The scattering parameter of the Woods–Saxon potential of radius 4 in the d wave, bounded by its Born series

In the continuum in three dimensions, H = −∇² + g v(r) (ħ = 1, mass ½), with v(r) = 1/(1 + e^(r − 4)). At zero energy and ℓ = 2 the radial function R approaches r² − a/r³. How tightly do N Born terms confine a at g = −1.21 and g = 2, and what changes with ℓ = 3?

Bounds are rounded outwards (lower ones down, upper ones up), as is the limit on the eigenvalues x, but coefficients in formulas go to the nearest. Percentages, except shares of μ, come from the printed numbers.

In the Born series a = m₀g − m₁g² + m₂g³ − …, each order inserts v and the zero-energy Green function min(r, s)²/(5 max(r, s)³) once more. Piecewise Taylor polynomials enclose these nested integrals in 0.8 s:

m₀ = ∫ r⁶ v dr/5 ≈ 6536.686
m₁ ≈ 2169.038, m₂ ≈ 1326.209, m₃ ≈ 934.1759, m₄ ≈ 688.9630, m₅ ≈ 516.8976, m₆ ≈ 390.4659

These are moments of a positive measure μ on the eigenvalues x of the Birman–Schwinger kernel K = √v (−∇²)⁻¹ √v, and a = ∫ g dμ/(1 + gx). Here Tr K ≈ 1.9253 and Tr K³ ≈ 0.48172, which exceeds each x³, so 0 < x < 1/1.27. For g > −1.27, Jensen's inequality for dμ shows that 6536.69g/(1 + 0.331825g) is below a for repulsion and above it for attraction. For x dμ it gives a ≤ 6536.69g − 2169.04g²/(1 + 0.611427g). For (1 − 1.27x)dμ, whose mean is (m₁ − 1.27m₂)/(m₀ − 1.27m₁) ≈ 0.128173, it gives a ≥ 4517.34g/(1 + 0.128173g) + 2019.34g/(1 + 100g/127). With m₀m₂ − m₁² ≈ 3964300, m₀m₃ − m₁m₂ ≈ 3229800 and m₁m₃ − m₂² ≈ 267430, the two-point Gauss rule sharpens the first formula to (6536.69g + 3156.59g²)/(1 + 0.814729g + 0.0674608g²). Decimals are shown rounded, while these formulas, the Born sums and the bounds use unrounded ones. The tables use such rules for N moments, fixing nodes at the ends of the range as needed (Radau, Lobatto), and gaps are relative to a as found by direct integration.

At g = −1.21 the sector has no bound state, since 1.21 < 1.27:
N | Born sum | lower | upper | gap
1 | −7909 | −167416 | −7909 | 431%
2 | −11085 | −75129 | −13215 | 167%
3 | −13435 | −58189 | −20115 | 103%
4 | −15437 | −53144 | −29109 | 65%
5 | −17224 | −50031 | −34902 | 41%
6 | −18846 | −46068 | −36679 | 25%
7 | −20329 | −40353 | −36955 | 9.2%
Direct integration (uncertified) gives −36992, so the four-term sum misses by 58% and the Gauss rule by 21%.

At g = 2 the series diverges, its radius being below m₁/m₂ ≈ 1.636:
N | Born sum | lower | upper | gap
1 | 13073 | 5077 | 13074 | 90%
2 | 4397 | 7858 | 9704 | 21%
3 | 15007 | 8759 | 9171 | 4.6%
4 | 60.07 | 8864 | 8952 | 0.99%
5 | 22110 | 8898 | 8918.4 | 0.23%
6 | −10970 | 8909.56 | 8913.8 | 0.048%
7 | 39010 | 8910.07 | 8910.67 | 0.0067%
Direct integration (uncertified) gives 8910.55, so the lower bound has 53% of the slack at N = 4.

With ℓ = 3, R approaches r³ − a/r⁴:
m₀ = ∫ r⁸ v dr/7 ≈ 295175.2
m₁ ≈ 29011.89, m₂ ≈ 8236.489, m₃ ≈ 3046.769
Now Tr K ≈ 1.3752 and Tr K² ≈ 0.28248, so 0 < x < 1/1.88. For g > −1.88, 269070g/(1 + 0.0562155g) + 26105.7g/(1 + 25g/47) ≤ a ≤ 295175g − 29011.9g²/(1 + 0.283900g). At g = −1.21 that is −437971 ≤ a ≤ −421865, around the integrated −427427, a gap of 3.8% instead of 103%. The Gauss rule (295175g + 93620.4g²)/(1 + 0.415456g + 0.0129302g²) gives a ≤ −426346. Numerically, the largest x is 1/2.283 instead of 1/1.317, and its share of μ 11% instead of 31%.